Inner projections for two particles on a 3-sphere, with inverse-quartic repulsion

Two spin-½ fermions on the surface of a 3-sphere in ℝ⁴ have H = −½(∇₁² + ∇₂²) + V, with V = 2/r⁴ along the chord r, for unit radius. E is the lowest level of symmetry ³Dᵉ, whose states are functions of r times x₁y₁ − x₂y₂.

Bounds are rounded outwards (lower ones down, upper ones up). Gaps come from the printed numbers.

Write the state as f(r) times the free state with orbital momenta 0 and 2. On f, H = 4 + K + V, and means ⟨…⟩ have the weight r⁴(4 − r²)^(3/2) on [0, 2]. Here Krᵏ = ¼k(k + 8) rᵏ − k(k + 3) rᵏ⁻², so Kr = −4/r + (9/4)r and Kr² = −10 + 5r². Its levels are 0, 5, 12, … ⟨Krᵏ⟩ = 0 and ⟨r⟩ = μ = (4096/945)/π ≈ 1.379680 give ⟨r⁻¹⟩ = (9/16)μ, ⟨r²⟩ = 2, ⟨r³⟩ = (24/11)μ, ⟨r⁴⟩ = 14/3, ⟨r⁵⟩ = (768/143)μ, ⟨r⁶⟩ = 12, ⟨r⁷⟩ = (2048/143)μ and ⟨r⁸⟩ = 33.

Schwarz's inequality gives V ≥ |g⟩⟨g|/⟨g²/V⟩ for any g. Choosing g = (K − ε)f makes this weaker repulsion solvable: it lifts as many of K's levels above ε as the quadratic form G = ⟨fg⟩ + ⟨g²/V⟩ has negative directions. Try f = 1, with Kf = 0 and 1/V = r⁴/2:
⟨r⁴f²⟩ = ⟨r⁴⟩ = 14/3.
So G = (7/3)ε² − ε, negative from 0 to 0.429. Hence E − 4 ≥ 0.428.

At ε = 0.88, one level must be lifted:
f = 1 − 6.3r + 1.1r²
g = 25.2/r − 11.88 − 8.631r + 4.532r²
⟨fg⟩ ≈ ⟨25.2/r − 170.64 + 93.933r + 45.8393r² − 38.0457r³ + 4.9852r⁴⟩ ≈ −21.0683
⟨g²/V⟩ ≈ ⟨317.52r² − 299.376r³ − 146.934r⁴ + 216.74268r⁵ − 16.59308r⁶ − 39.115692r⁷ + 10.269512r⁸⟩ ≈ 21.0491.
G ≈ −0.0192 < 0, so E − 4 ≥ 0.88. Bazley's projection on 1, 2, 4, 8 and 16 of K's eigenfunctions gives 0.428, 0.694, 0.860, 0.88875 and 0.889055.

Building f from the first n of 1, r, r², …, with Rayleigh–Ritz in the same, encloses E − 4. Gaps are relative to V's shift of this level, about 0.889.
n | lower | upper | gap | time
2 | 0.80 | 0.92 | 13% | 9 ms
3 | 0.880 | 0.898 | 2.0% | 9 ms
4 | 0.8879 | 0.8953 | 0.83% | 10 ms
6 | 0.88843 | 0.88933 | 0.10% | 20 ms
8 | 0.88905 | 0.88922 | 0.019% | 30 ms
12 | 0.8890841 | 0.8890909 | 0.00076% | 60 ms
16 | 0.88908706 | 0.88908736 | 3.4×10⁻⁵% | 0.12 s
24 | 0.8890872595 | 0.8890872619 | 2.7×10⁻⁷% | 0.28 s
So 4.8890872595 ≤ E ≤ 4.8890872619.